A quantum dot of 15 unit cubes in three layers

Layer 1:
A · ·
B C ·
D E ·

Layer 2:
F · ·
G H I
J K L

Layer 3:
· · ·
M N ·
O · ·

Layers are stacked along z, with x to the right and y up the page. Bound the lowest eigenvalue λ of the continuum −∇² in the union of A to O, with ψ = 0 on its surface. How much does λ rise when one cube is removed?

Bounds, including those on each rise, are rounded outwards (lower ones down, upper ones up). Gaps and rises come from the printed bounds.

Enlarging the dot lowers λ, so the enclosing 3×3×3 box gives λ ≥ π²(1/9 + 1/9 + 1/9) ≥ 3.289. The ball of the same volume 15, with a radius just under 1.5300, lies lower too (Faber–Krahn), so λ ≥ π²/1.5300² ≥ 4.216. Along a wall-to-wall chord of length ℓ, the kinetic energy is at least π²/ℓ² per unit probability. Summed over the axis-parallel chords through a point, 1/ℓ² is 1/9 + 1/9 + 1/9 = 1/3 in G and J; 1/9 + 1/9 + 1/4 = 17/36 in B, D and H; 1/9 + 1/4 + 1/4 = 11/18 in C, K and M; 1/4 + 1/4 + 1/4 = 3/4 in E; 1/9 + 1/4 + 1 = 49/36 in A, F, I, L, N and O. So λ ≥ π²/3 ≥ 3.289.

A plane section, which costs at least its own lowest level (certified separately), can replace two of the chords. Each cube then pays for its section and for the chord normal to it.

normal | sections and their lower bounds | a cheapest cube | λ ≥
x | ABDFGJMO 2.72; CEHKN 4.69; IL 12.33 | G: 2.72 + π²/9 | 3.81
y | BCGHIMN 3.26; DEJKLO 4.47; AF 12.33 | B: 3.26 + π²/9 | 4.35
z | FGHIJKL 3.47; ABCDE 4.69; MNO 9.58 | G: 3.47 + π²/9 | 4.56

The inscribed 2×2×2 box BCDEGHJK gives λ ≤ 3π²/4 ≤ 7.403. A better trial state mixes the normalized ground states of four boxes, each extended by zero: u₁ on BCDEGHJK (2×2×2, level 7.403), u₂ on ABDFGJ (1×3×2, level 13.44), u₃ on BCGHMN (2×1×3, level 13.44) and u₄ on GHIJKL (3×2×1, level 13.44). Where they overlap, (∫uᵢuⱼ, ∫∇uᵢ·∇uⱼ) is (0.486, 2.94) for u₁u₂, u₁u₃ and u₁u₄; (0.348, 1.63) for u₂u₃ and u₃u₄; (0.174, 0.812) for u₂u₄. These are rounded to the safe side, and ψ = 10u₁ + u₂ + u₃ + u₄ has ∫ψ² ≥ 133.9 and ∫|∇ψ|² ≤ 965.164, so λ ≤ 7.209.

Hersch's method gives each shared face its own number p, and adds p∫ψ² over that face to the energy on one side and −p∫ψ² on the other, which changes nothing in total. Each cube then separates into intervals with these Robin coefficients at their ends (∞ at walls), and λ is at least the lowest cube's level. The table gives each interval's two coefficients and its ground state, with rounded constants and coordinates measured within the cube, and adds up the exact levels, each rounded down.

cube | x ends: ground state | y | z | level ≥
A | (∞, ∞): sin(πx) | (−2.3, ∞): sinh(2.25(1−y)) | (∞, −0.5): sin(1.17z) | 9.86 − 5.06 + 1.35 = 6.15
B | (∞, 0.2): sin(1.69x) | (0.1, 2.3): sin(1.18(1−y) + 0.47) | (∞, −0.3): sin(1.35z) | 2.85 + 1.39 + 1.82 = 6.06
C | (−0.2, ∞): sin(1.43(1−x)) | (0.1, ∞): sin(1.63(1−y)) | (∞, −0.5): sin(1.17z) | 2.05 + 2.66 + 1.35 = 6.06
D | (∞, −0.3): sin(1.35x) | (∞, −0.1): sin(1.50y) | (∞, −0.2): sin(1.43z) | 1.82 + 2.26 + 2.05 = 6.13
E | (0.3, ∞): sin(1.74(1−x)) | (∞, −0.1): sin(1.50y) | (∞, −0.7): sin(0.921z) | 3.03 + 2.26 + 0.84 = 6.13
F | (∞, ∞): sin(πx) | (−2.7, ∞): sinh(2.67(1−y)) | (0.5, ∞): sin(1.84(1−z)) | 9.86 − 7.16 + 3.37 = 6.07
G | (∞, 0.3): sin(1.74x) | (0.2, 2.7): sin(1.28(1−y) + 0.44) | (0.3, 1.5): cos(1.16z − 0.25) | 3.03 + 1.64 + 1.35 = 6.02
H | (−0.3, 2.6): sin(0.916(1−x) + 0.34) | (0.5, ∞): sin(1.84(1−y)) | (0.5, 2.2): sin(1.37(1−z) + 0.56) | 0.83 + 3.37 + 1.86 = 6.06
I | (−2.6, ∞): sinh(2.57(1−x)) | (0.2, ∞): sin(1.69(1−y)) | (∞, ∞): sin(πz) | −6.61 + 2.85 + 9.86 = 6.10
J | (∞, 0.1): sin(1.63x) | (∞, −0.2): sin(1.43y) | (0.2, 1.9): sin(1.18(1−z) + 0.56) | 2.66 + 2.05 + 1.39 = 6.10
K | (−0.1, 2.4): sin(1.06(1−x) + 0.42) | (∞, −0.5): sin(1.17y) | (0.7, ∞): sin(1.92(1−z)) | 1.12 + 1.35 + 3.68 = 6.15
L | (−2.4, ∞): sinh(2.36(1−x)) | (∞, −0.2): sin(1.43y) | (∞, ∞): sin(πz) | −5.56 + 2.05 + 9.86 = 6.35
M | (∞, 0.6): sin(1.88x) | (1.1, ∞): sin(2.06(1−y)) | (−1.5, ∞): sinh(1.29(1−z)) | 3.53 + 4.24 − 1.66 = 6.11
N | (−0.6, ∞): sin(1.05(1−x)) | (∞, ∞): sin(πy) | (−2.2, ∞): sinh(2.14(1−z)) | 1.10 + 9.86 − 4.58 = 6.38
O | (∞, ∞): sin(πx) | (∞, −1.1): sinh(0.553y) | (−1.9, ∞): sinh(1.80(1−z)) | 9.86 − 0.31 − 3.24 = 6.31

Hence λ ≥ 6.02, set by G, which beats the planes' 4.56. Subdividing tightens this. Each row below uses the optimal p on its grid for the lower bound, and Rayleigh–Ritz with piecewise triquadratic functions for the upper one. Graded parts grow as 1:3:5 from both ends.

parts per side | numbers p | functions | lower | upper | gap/upper | time
1 | 23 | 49 | 6.10 | 6.64 | 8.1% | 20 ms
2 equal | 272 | 643 | 6.23 | 6.54 | 4.7% | 60 ms
4 equal | 2528 | 6343 | 6.35 | 6.50 | 2.3% | 0.8 s
4 graded | 2528 | 6343 | 6.392 | 6.489 | 1.5% | 0.8 s
6 graded | 8928 | 22859 | 6.433 | 6.483 | 0.77% | 8.2 s

Removing a cube can only raise λ. The same method encloses the new level, here for seven of the cubes, favouring the well-occupied ones, beside the (uncertified) probability that each held before. Rises are measured from [6.433, 6.483].

removed | probability | lower | upper | rise
C | 9.3% | 8.38 | 8.66 | 29% to 35%
D | 7.8% | 7.94 | 8.24 | 22% to 29%
G | 18% | 9.50 | 9.81 | 46% to 53%
H | 17% | 9.77 | 10.01 | 50% to 56%
J | 12% | 8.82 | 9.16 | 36% to 43%
K | 12% | 8.89 | 9.14 | 37% to 43%
N | 0.8% | 6.674 | 6.750 | 2.9% to 5.0%